Consistent marginals for the spin-1 Heisenberg comb with a field along x

Each cell n ∈ ℤ has spins aₙ and bₙ of length 1 (ħ = 1), and

H = Σₙ [−aₙ·aₙ₊₁ + aₙ·bₙ − 1.5 (aˣₙ + bˣₙ)].

Bound the ground-state energy per cell, e, by requiring a cluster's density matrix to look translation invariant.

Gaps and percentages come from the printed, rounded numbers, unless stated otherwise.

On the consecutive sites a₁, b₁, a₂, b₂, a₃ (written a₁…a₃), sharing each term equally among its copies gives

K = −(1/2) (a₁·a₂ + a₂·a₃ + aˣ₁ + aˣ₂ + aˣ₃) + (1/2) (a₁·b₁ + a₂·b₂) − (3/4) (bˣ₁ + bˣ₂),

whose translates add up to H. The lowest of the 243 levels of K is −3.4637. So e ≥ −3.464 (bounds are verified and rounded outwards). Averaged over translations, the true state has the same reduced density matrix (marginal) on a₁b₁a₂ and a₂b₂a₃, and minimizing ⟨K⟩ under that condition raises the bound to −3.269. To see what matters, each row below requires one more operator to have the same mean on all its copies in the cluster. Each was picked for its gain and simplicity, from up to 13 tried at that step. Any last rows that gained almost nothing are left out.

operator | copies' means in the previous optimal density matrix | e ≥ | part of the full gain so far | lost if only this row is dropped (from unrounded values)
aˣₙ | 0.39, 0.54, 0.91 | −3.300 | 84% | 18%
aₙ·aₙ₊₁ | 0.929, 0.996 | −3.285 | 92% | 1%
(aˣₙ)²(aˣₙ₊₁)² | 0.424, 0.388 | −3.284 | 92% | 3%
(aˣₙ)² | 0.644, 0.649, 0.670 | −3.282 | 93% | 3%
(bˣₙ)²(aˣₙ₊₁)² | 0.350, 0.327 | −3.282 | 93% | 2%
(bˣₙ)² | 0.571, 0.606 | −3.278 | 95% | 2%

The multipliers of these conditions add terms that cancel between translates. Rounded, they give the certificate

K′ = −0.7 a₁·a₂ − 0.3 a₂·a₃ + 0.5 a₁·b₁ + 0.5 a₂·b₂ − 0.7 aˣ₁ − 0.8 aˣ₂ − 0.75 bˣ₁ − 0.75 bˣ₂ + 0.3 (aˣ₁)²(aˣ₂)² − 0.3 (aˣ₂)²(aˣ₃)² − 0.2 (aˣ₁)² − 0.2 (aˣ₂)² + 0.4 (aˣ₃)² + 0.3 (bˣ₁)²(aˣ₂)² − 0.3 (bˣ₂)²(aˣ₃)² − 0.2 (bˣ₁)² + 0.2 (bˣ₂)².

The lowest of the 243 levels of K′ is −3.2824. So e ≥ −3.283. The last row's −3.278 uses the multipliers before rounding, and the full −3.269 uses all the conditions, in separate certificates.

Matrix-product states of bond dimension χ give e ≤ −3.216 (χ = 2), −3.228 (χ = 4) and −3.230 (χ = 8 to 32). The best product state found has −3.125, so the correlation energy is about 0.105. The table's three lower bounds impose no condition, equal means for the terms of H, and equal marginals. The gap from the third to −3.230 is given relative to the correlation energy.

best cluster tried of each length | states | no condition | terms of H | marginals | gap | time
a₁b₁a₂ | 27 | −3.593 | −3.345 | −3.344 | 109% | 0.3 s
a₁…b₂ | 81 | −3.308 | −3.308 | −3.308 | 74% | 0.05 s
a₁…a₃ | 243 | −3.464 | −3.285 | −3.269 | 37% | 1 s

Hence −3.269 ≤ e ≤ −3.230. The lower bound comes from the marginals on a₁…a₃, by a separate certificate that is not printed. On a₁…a₃, operators outside H close 29% of the gap left at −3.285.

uncertified mean | optimum on 5 spins | trial state
aₙ·aₙ₊₁ | 0.974 | 0.943
aₙ·bₙ | −0.423 | −0.476
aˣₙ | 0.637 | 0.615
bˣₙ | 0.611 | 0.593
(aˣₙ)²(aˣₙ₊₁)² | 0.440 | 0.451
(aˣₙ)² | 0.674 | 0.673
(bˣₙ)²(aˣₙ₊₁)² | 0.400 | 0.406
(bˣₙ)² | 0.642 | 0.629

The optimum has entropy 0.56 bits on a₁…a₃ but 1.44 on a₁b₁a₂, a drop that no translation-invariant state can have.

With coefficient g on O = aˣₙ + bˣₙ, equal marginals within a₁…a₃ and freshly optimized trial states with χ ≤ 16 give:

g | e ≥ | e ≤ | product state | gap | ⟨O⟩ at the optimum | in the trial state
−0.375 | −2.557 | −2.485 | −2.070 | 17% | 0.106 | 0.160
−0.75 | −2.662 | −2.602 | −2.281 | 19% | 0.469 | 0.477
−1.5 | −3.269 | −3.230 | −3.125 | 37% | 1.248 | 1.208
−2.25 | −4.500001 | −4.499999 | −4.500000 | too little correlation energy | 2.000 | 2.000
−3 | −6.000001 | −5.999999 | −6.000000 | too little correlation energy | 2.000 | 2.000